Gap of a frustration-free condensate with 3 modes

N bosons with annihilators a, b, c have the Hamiltonian H/N, where H = B₁†B₁ + B₂†B₂ + B₃†B₃ and
B₁ = 2a² − ab
B₂ = 4a² − bc
B₃ = bc − c²
Bound the least nonzero level Δ as N → ∞.

All bounds are rounded outwards (lower ones down, upper ones up). The percentage width comes from the printed bounds.

H is a sum of positive terms hᵢⱼ, one for each pair of particles. On monomials in the creation operators it acts by differentiation, and is an integer matrix. Two particles: H = [[40,−2,−4,0], [−4,1,0,0], [−8,0,2,−2], [0,0,−1,2]] on a²,ab,bc,c²; and H = 0 on any other pair. So a pair term has norm at most 41.022.

Upper bounds. A condensate φ on which every B vanishes has zero energy. Move one boson to an eigenvector of the weighted sum of ∇B∇Bᵀ/|φ|². That state is an eigenstate of H/N up to an error of order 1/√N, so each nonzero eigenvalue x is at least Δ. For example, by amplitudes a:b:c,
0:1:0 has [[1,0,0], [0,0,0], [0,0,2]], x(x − 1)(x − 2) = 0, so Δ ≤ 1.
1:2:2 has [[68,−18,−16], [−18,9,0], [−16,0,8]]/9, x(9x² − 85x + 72) = 0, so Δ ≤ (85 − √4633)/18 ≤ 0.9408.

Lower bounds. H² sums products of pair terms that coincide (≥ 0), share one particle (T) or are disjoint (R ≥ 0). If T + tR ≥ κH for n particles and some fixed t, averaging over the n-subsets of N particles gives T + tR(n − 3)/(N − 3) ≥ κH(N − 2)/(n − 2). For large N the left side is at most H², so Δ ≥ κ/(n − 2). For n = 3, κ is the least generalized eigenvalue away from the zero mode. On the class of connected states on which H acts:
a³,a²b,a²c,ab²,abc,ac²,b²c,bc²,c³: H = [[120,−4,0,0,−4,0,0,0,0], [−12,42,0,−4,0,0,−8,0,0], [0,0,40,0,−2,0,0,−8,0], [0,−4,0,2,0,0,0,0,0], [−24,0,−4,0,3,−2,0,0,0], [0,0,0,0,−1,2,0,0,0], [0,−8,0,0,0,0,4,−2,0], [0,0,−8,0,0,0,−2,6,−6], [0,0,0,0,0,0,0,−2,6]], T = [[9624,−484,16,16,−324,0,32,0,0], [−1452,234,0,−12,32,0,−32,8,0], [48,0,32,0,−4,4,16,−32,24], [48,−12,0,2,0,0,0,0,0], [−1944,64,−8,0,68,−2,0,0,0], [0,0,4,0,−1,0,0,0,0], [96,−32,16,0,0,0,8,−12,12], [0,8,−32,0,0,0,−12,34,−48], [0,0,8,0,0,0,4,−16,30]], 27κ⁸ − 2489κ⁷ + 26253κ⁶ − 54241κ⁵ − 191028κ⁴ + 446538κ³ + 100100κ² − 455432κ + 134464 = 0, κ = −2.425
That proves nothing.

Lower bounds on Δ as n grows. Knabe's version uses only the n-particle gap ε and the pair term's norm, and the other columns are κ/(n − 2):
n | largest matrix | gap ε of H ≥ | Knabe (ε − 41.022)/(n − 2) | t = 0 | t = 1 | t = 100 | seconds
3 | 9 | 0.7149 | none | fails (≈ −2.4) | fails (≈ −2.4) | fails (≈ −2.4) | 0.01
4 | 14 | 1.495 | none | fails (≈ −1.5) | fails (≈ −1.2) | 0.286 | 0.01
5 | 20 | 2.191 | none | fails (≈ −1.0) | fails (≈ −0.72) | 0.650 | 0.01
7 | 35 | 3.263 | none | fails (≈ −0.64) | fails (≈ −0.21) | 0.844 | 0.01
10 | 65 | 5.03 | none | fails (≈ −0.35) | 0.121 | 0.922 | 0.03
15 | 135 | 8.813 | none | fails (≈ −0.13) | 0.342 | 0.9369 | 0.09
25 | 350 | 17.6 | none | 0.0435 | 0.519 | 0.9388 | 0.9

So 0.9388 ≤ Δ ≤ 0.9408, a width of 0.21% of the upper bound. A worst state (uncertified) at n = 25, t = 100 has mean composition 11:45:44%, against 11:44:44% (100% in all before rounding) for the best condensate above.